Flux 0 or π in the spinless t–V model on a chain with triangles, four-rings and three sites per cell

Spinless fermions move on an infinite one-dimensional lattice with sites A, B and C in each cell. Each cell's bonds, with the far end's cell offset in brackets, are of three types:
  α: A–B
  β: A–C, B–C
  γ: A–A(1), B–B(1)
Coordination numbers are 4 for A and B, and 2 for C.

  H = Σ_bonds [−t T_ij + V n_i n_j],

with T_ij = c†_i c_j + h.c. and n_i = c†_i c_i. Here t = 1 and V = 3. In a second model t has the opposite sign on A–A(1), in every cell. Which has the lower ground-state energy per site e, at n = 1/6, 1/3, 1/2, 2/3 and 5/6 fermions per site?

Bounds are rounded outwards (lower ones down, upper ones up), and a tiny safety margin can shift even round values. Gaps come from the printed numbers.

Only the product of signs around a ring matters. The mean diagonal element of the k-th power of the matrix −t_ij sums closed walks of k steps. For k = 2 to 6 it is 10/3, −2, 70/3, −30 and 634/3 in the first model, and 10/3, −2, 18, −50/3 and 322/3 in the second, so rings of four sites tell them apart.

Lower bounds come from Anderson's argument. In a symmetry-averaged state equivalent terms have equal means, so one cell of H − μ Σ n_i has the same mean as any cluster operator h with the same total coefficient for each type of term. That mean is at least the lowest level of h over all particle numbers. The equivalent sites are A ~ B. In the second model the symmetries may change signs of c, so within a type a hopping on a reversed bond counts with a minus sign. The coefficients are optimized on the sites A0 B0 C0 A1 B1 C1, and then on A0 B0 A1 B1 C1 A2 B2 C2 A3 B3 C3 A4 B4, in 2 s a point. Sites are named by position, so B1 is site B of cell 1. Upper bounds are from matrix-product states of bond dimension up to 56. The gap between the two is given relative to the energy that the upper bound gains over uncorrelated sites, filled at random.

For the first model at n = 1/2, with sites numbered from 1 as listed, the coefficients on six sites, at μ = 2.31, round to
  h = −(T_12 + T_45)/2 − 2(T_13 + T_23 + T_46 + T_56)/4 − 2(T_14 + T_25)/2 + 3(n_1 n_2 + n_4 n_5)/2 + 6(n_1 n_3 + n_2 n_3 + n_4 n_6 + n_5 n_6)/4 + 6(n_1 n_4 + n_2 n_5)/2 − 4.62(n_1 + n_2 + n_4 + n_5)/4 − 2.31(n_3 + n_6)/2.
With 0, 1, 2, … fermions the lowest levels are about 0.00, −2.94, −4.210, −4.210, −3.15, 1.72, 8.07. The proved minimum gives e ≥ [−4.2104 + 2.31 × 1.5]/3 ≥ −0.2485. A separate certificate, not shown, has less rounded coefficients, and its own minimum over all particle numbers gives −0.2482.

For the second, the coefficients on six sites, at μ = 3.03, round to
  h = −(T_12 + T_45)/2 − (T_13 + T_46)/2 − (T_23 + T_56)/2 + T_14 − T_25 + 3(n_1 n_2 + n_4 n_5)/2 + 3(n_1 n_3 + n_4 n_6)/2 + 3(n_2 n_3 + n_5 n_6)/2 + 3 n_1 n_4 + 3 n_2 n_5 − 3.03(n_1 + n_4)/2 − 3.03(n_2 + n_5)/2 − 3.03(n_3 + n_6)/2.
The levels are about 0.00, −2.90, −5.259, −5.260, −4.68, 0.27, 5.91. The proved minimum gives e ≥ [−5.2597 + 3.03 × 1.5]/3 ≥ −0.2383.

The table's other lower bounds, including all those on 13 sites, come from separate certificates that are not shown. Unless stated otherwise, what follows uses the better lower bound in each row.
n | model | lower bound, 6 sites | lower bound, 13 sites | upper bound | uncorrelated sites | gap
1/6 | first | −0.5936 | −0.4799 | −0.4624 | 0.1389 | 2.9%
1/6 | second | −0.4631 | −0.4125 | −0.3976 | 0.1389 | 2.8%
1/3 | first | −0.6335 | −0.5776 | −0.5764 | 0.5556 | 0.11%
1/3 | second | −0.7430 | −0.6088 | −0.6073 | 0.5556 | 0.13%
1/2 | first | −0.2482 | −0.0306 | 0.0008 | 1.2500 | 2.5%
1/2 | second | −0.2383 | −0.0476 | −0.0156 | 1.2500 | 2.5%
2/3 | first | 0.4911 | 0.8004 | 0.8088 | 2.2222 | 0.59%
2/3 | second | 0.4594 | 0.7831 | 0.7963 | 2.2222 | 0.93%
5/6 | first | 2.4999 | 2.6538 | 2.6699 | 3.4722 | 2.0%
5/6 | second | 2.6157 | 2.6842 | 2.7014 | 3.4722 | 2.2%

The second energy minus the first lies, at
  n = 1/6: between −0.4125 + 0.4624 = 0.0499 and −0.3976 + 0.4799 = 0.0823, so the first model is lower.
  n = 1/3: between −0.6088 + 0.5764 = −0.0324 and −0.6073 + 0.5776 = −0.0297, so the second model is lower.
  n = 1/2: between −0.0476 − 0.0008 = −0.0484 and −0.0156 + 0.0306 = 0.015, so these bounds do not decide. The trial energies differ by −0.0164.
  n = 2/3: between 0.7831 − 0.8088 = −0.0257 and 0.7963 − 0.8004 = −0.0041, so the second model is lower.
  n = 5/6: between 2.6842 − 2.6699 = 0.0143 and 2.7014 − 2.6538 = 0.0476, so the first model is lower.
The 6-site bounds decide none of these. By continuity the two energies cross between n = 1/6 and 1/3, and between n = 2/3 and 5/6.